A screened interlayer exciton

For layers 0.25 apart with screening length r₀ = 10, the attraction is modelled as v = ∫₀^∞ e^(−t) dt/√(r² + 0.0625 + 100t²). In excitonic units the relative motion in the continuum plane has H = −½∇² + V, with V = −v. Enclose E, the lowest level with angular momentum m = 0.

Bounds are rounded outwards (lower ones down, upper ones up), and coefficients so as to lower each tangent and raise the parabola. Gaps and percentages come from the printed numbers.

Near 0, v ≈ 0.3829, and far out v ≈ 1/r − (3201/32)/r³. Since V ≥ −1/r, the Coulomb level with no nodes, n = 1/2, gives E ≥ −1²/(2·0.5²) = −2. V is convex in 1/r, so it lies above its tangent at r = 1.7, −0.1181 − 0.144/r. Hence E ≥ −0.1181 − 0.144²/(2·0.5²) ≥ −0.1596. V is concave in r², so it lies below the parabola −0.1776 + 0.002741r² that touches at r = 3.7. Its frequency is ω = √0.005482, so E ≤ −0.1776 + ω ≤ −0.1035.

The positive function ψ = (r + 2.1)^(0.903) exp(−0.461r) has
  Hψ/ψ = V − 0.1062605 + 0.0155/r + 0.631283/(r + 2.1) + 0.0437955/(r + 2.1)².
Interval arithmetic shows that this exceeds −0.133 everywhere, so by Barta's theorem E does too.
Some values, each from the unrounded v:
r | r·v | V | tangent | parabola | Hψ/ψ
0.1 | 0.0376 | −0.376 | −1.56 | −0.178 | −0.0309
0.3 | 0.102 | −0.340 | −0.598 | −0.177 | −0.124
0.8 | 0.214 | −0.267 | −0.298 | −0.176 | −0.131
2 | 0.378 | −0.189 | −0.190 | −0.167 | −0.131
3 | 0.469 | −0.156 | −0.166 | −0.153 | −0.132
5 | 0.592 | −0.118 | −0.147 | −0.109 | −0.132
8 | 0.704 | −0.0881 | −0.136 | −0.00218 | −0.129
20 | 0.881 | −0.0441 | −0.125 | 0.919 | −0.121

Temple's E ≥ ⟨H⟩ − variance/(ρ − ⟨H⟩) needs a floor ρ under all but one level of m = 0. The tangent at r = 5.8, with n = 3/2, gives −0.0419 − 0.3852²/(2·1.5²) ≥ −0.0749. That is used as ρ. The trial φ = (1 + 0.48r)exp(−0.48r) has Hφ = (0.2304 − 0.055296r)exp(−0.48r) + Vφ, so ⟨H⟩ ≈ 0.0384 − 0.1691 = −0.1307, the first term being kinetic, with variance 1.51e-5. Subtracting 1.51e-5/0.0558 gives E ≥ −0.1310.

Lehmann's and Ritz's bounds from (1 + αr)exp(−αr), with a geometric sequence of α chosen afresh in each row. The moments (uncertified) are Ritz's, and the variance is that of the mixture with the highest Temple bound. Gaps are relative to the binding at the best upper bound.
functions | first α | ratio | ⟨r⟩ | ⟨v⟩ | variance | lower | upper | gap/binding | seconds, given the α
1 | 0.48 | – | 3.24 | 0.169 | 1.5e-5 | −0.13100 | −0.13072 | 0.0021 | 0.07
2 | 0.46 | 2 | 3.30 | 0.168 | 3.3e-6 | −0.130778 | −0.130718 | 4.6e-4 | 0.02
3 | 0.54 | 1.2 | 3.25 | 0.169 | 1.0e-6 | −0.130752 | −0.130733 | 1.5e-4 | 0.03
5 | 0.5 | 1.2 | 3.26 | 0.169 | 1.8e-7 | −0.1307401 | −0.1307368 | 2.5e-5 | 0.04
8 | 0.5 | 1.3 | 3.26 | 0.169 | 2.0e-8 | −0.13073725 | −0.13073688 | 2.8e-6 | 0.06
12 | 0.3 | 1.3 | 3.26 | 0.169 | 9.4e-11 | −0.1307368893 | −0.1307368875 | 1.4e-8 | 0.08

So −0.1307368893 ≤ E ≤ −0.1307368875. Half of the variance comes from r < 0.33 with one function, and from r < 0.43 with 12. Relative to the binding energy, the earlier lower bounds fall short of the best upper one by 1430% (Coulomb), 22% (tangent) and 1.7% (Barta).

Varying r₀:
r₀ | tangent | parabola | lower | upper
3.5 | −0.328 | −0.1907 | −0.25792 | −0.25791
7 | −0.2058 | −0.129 | −0.16638 | −0.16637
10 | −0.1596 | −0.1035 | −0.13074 | −0.13073
14 | −0.1248 | −0.0832 | −0.10331 | −0.10330
28 | −0.0737 | −0.0517 | −0.06226 | −0.06225